Is there a bond in the 4dπ state of NH⁷⁺?

An electron in ℝ³ has H = −½Δ − 7/r_A − 1/r_B in atomic units, with A and B fixed R apart. In ξ = (r_A+r_B)/R and η = (r_B−r_A)/R, the level that becomes 4d in the united atom, 4dπ, has axial angular momentum m = 1, one node in ξ and one node in η. With its energy E(R), does W = E + 7/R have a well, or dip under its limit at infinite R?

Bounds are rounded outwards (lower ones down, upper ones up), with distances after "good to" rounded up. The percentage and the limit on t come from the printed numbers, and are rounded down.

3pπ and 4dπ never cross, so at large R they end at −49/18 (n = 3 on A) and −49/32 (n = 4 on A), 4dπ with parabolic numbers n₁ = 1, n₂ = 1. There W ≈ −49/32 + 6/R + 120/(49R³) (uncertified), which repels at long range through the charges 1 and 6 of the fragments.

With E = −2p²/R², 2r_Ar_B(H−E) is the sum of X = −∂(ξ²−1)∂ + 1/(ξ²−1) + p²(ξ²−1) − 8Rξ on ξ > 1 and Y = −∂(1−η²)∂ + 1/(1−η²) + p²(1−η²) − 6Rη on |η| < 1. X's second eigenvalue α and Y's second β grow with p and cancel at the level, so 4dπ lies above a trial energy exactly when α + β > 0 there. On Laguerre and Legendre series, X and Y are diagonal plus a sum of squares. Dropping the squares beyond a cut gives exact floors under α and β, and zeroing the coefficients beyond it gives ceilings. At R = 50, cuts at N Laguerre and L Legendre terms give:
N | L | W ≥ | W ≤ | above −49/32?
3 | 15 | −2.223 | −1.167 | undecided
3 | 17 | −1.705 | −1.275 | undecided
3 | 19 | −1.643 | −1.347 | undecided
3 | 21 | −1.514 | −1.387 | yes
3 | 24 | −1.425 | −1.407 | yes
3 | 27 | −1.413 | −1.410 | yes

By the virial theorem the product RE falls as R grows, with slope −⟨−½Δ⟩. So a floor under E at R keeps W ≥ −49/32 inwards as far as (RE + 7)/(−49/32). From R = 50:
E(50) ≥ −1.56, so RW ≥ 50×(−1.56) + 7 = −71, good to 46.4.
E(46.4) ≥ −1.56, so RW ≥ 46.4×(−1.56) + 7 = −65.384, good to 42.7.
E(42.7) ≥ −1.56, so RW ≥ 42.7×(−1.56) + 7 = −59.612, good to 39.
E(39) ≥ −1.56, so RW ≥ 39×(−1.56) + 7 = −53.84, good to 35.2.
E(35.2) ≥ −1.56, so RW ≥ 35.2×(−1.56) + 7 = −47.912, good to 31.3.
E(31.3) ≥ −1.57, so RW ≥ 31.3×(−1.57) + 7 = −42.141, good to 27.6.
E(27.6) ≥ −1.57, so RW ≥ 27.6×(−1.57) + 7 = −36.332, good to 23.8.
E(23.8) ≥ −1.58, so RW ≥ 23.8×(−1.58) + 7 = −30.604, good to 20.
E(20) ≥ −1.59, so RW ≥ 20×(−1.59) + 7 = −24.8, good to 16.2.
E(16.2) ≥ −1.6, so RW ≥ 16.2×(−1.6) + 7 = −18.92, good to 12.4.
E(12.4) ≥ −1.62, so RW ≥ 12.4×(−1.62) + 7 = −13.088, good to 8.6.
E(8.6) ≥ −1.65, so RW ≥ 8.6×(−1.65) + 7 = −7.19, good to 4.7.
E(4.7) ≥ −1.73, so RW ≥ 4.7×(−1.73) + 7 = −1.131, good to 0.8.
E(0.8) ≥ −2.01, so RW ≥ 0.8×(−2.01) + 7 = 5.392, which isn't negative.
These 14 steps (0.2 s) prove W ≥ −49/32 for all R ≤ 50. They exclude neither a well above −49/32 nor one beyond 50. The 6/R alone would allow steps of 6/(49/32) ≈ 3.92; the first is 3.6, and the shortest but the last 3.6.

At R = 50, E ≤ −1.5512 lies at least 0.0199 under −49/32, which is at least 14.2% of the repulsion 7/50. Multiplying both charges by t and dividing R by t multiplies E by t² and the repulsion by t³, so 4dπ would dip under its limit for t < 0.142.